Diamagnetism and the Landau bound combined

A particle in the plane has H = Π² + V, where Π = p − A and ħ = 2m = 1. The field curl A is B = 6r + 4, and V = r² − 1/r. Enclose its lowest energy E₀ over all angular momenta.

Bounds are rounded outwards (lower ones down, upper ones up). Gaps and percentages come from the rounded numbers as printed.

As [Π₁, Π₂] = iB, Π² − B is a square. By the diamagnetic inequality also Π² ≥ div W − W² for any radial field W, with div W = W′ + W/r. Mixing them in shares θ and 1 − θ gives H ≥ U = V + θB + (1 − θ)(div W − W²).

θ = 0 with W = r/2 + 1 has
  U = r² − 1/r + (−r²/4 − r + 1/r) = 3r²/4 − r
  U + 1/3 = 3r²/4 − r + 1/3 = (3/4)(r − 2/3)² ≥ 0
so E₀ ≥ −1/3 > −0.34.

θ = 1/2 with W = 4r/3 + 2 has
  U = r² − 1/r + (1/2)(6r + 4) + (1/2)(−16r²/9 − 16r/3 − 4/3 + 2/r) = r²/9 + r/3 + 4/3
  U − 4/3 = r²/9 + r/3 ≥ 0
so E₀ ≥ 4/3 > 1.33.

Upper bound. Take A azimuthal, of size 2r² + 2r. Radial states see the potential 4r⁴ + 8r³ + 5r² − 1/r. The state ψ = e^(−a²r²/2) has ⟨rⁿ⁺²⟩/⟨rⁿ⟩ = (n + 2)/(2a²) and ⟨r⟩ = √π/(2a), and kinetic energy a². So ⟨H⟩ = a² + 8/a⁴ + 6√π/a³ + 5/a² − √π·a, which has a minimum near a = 2.24, and a = 7/3 gives E₀ ≤ 49/9 + 648/2401 + 162√π/343 + 45/49 − 7√π/3 < 3.34.

So 1.33 ≤ E₀ ≤ 3.34, a gap of 28% of ⟨Π²⟩ (7.27). Numerically (uncertified) E₀ ≈ 3.189. On the same scale the lower bounds −0.34 and 1.33 miss it by 49% and 26%, and the upper by 2.1%.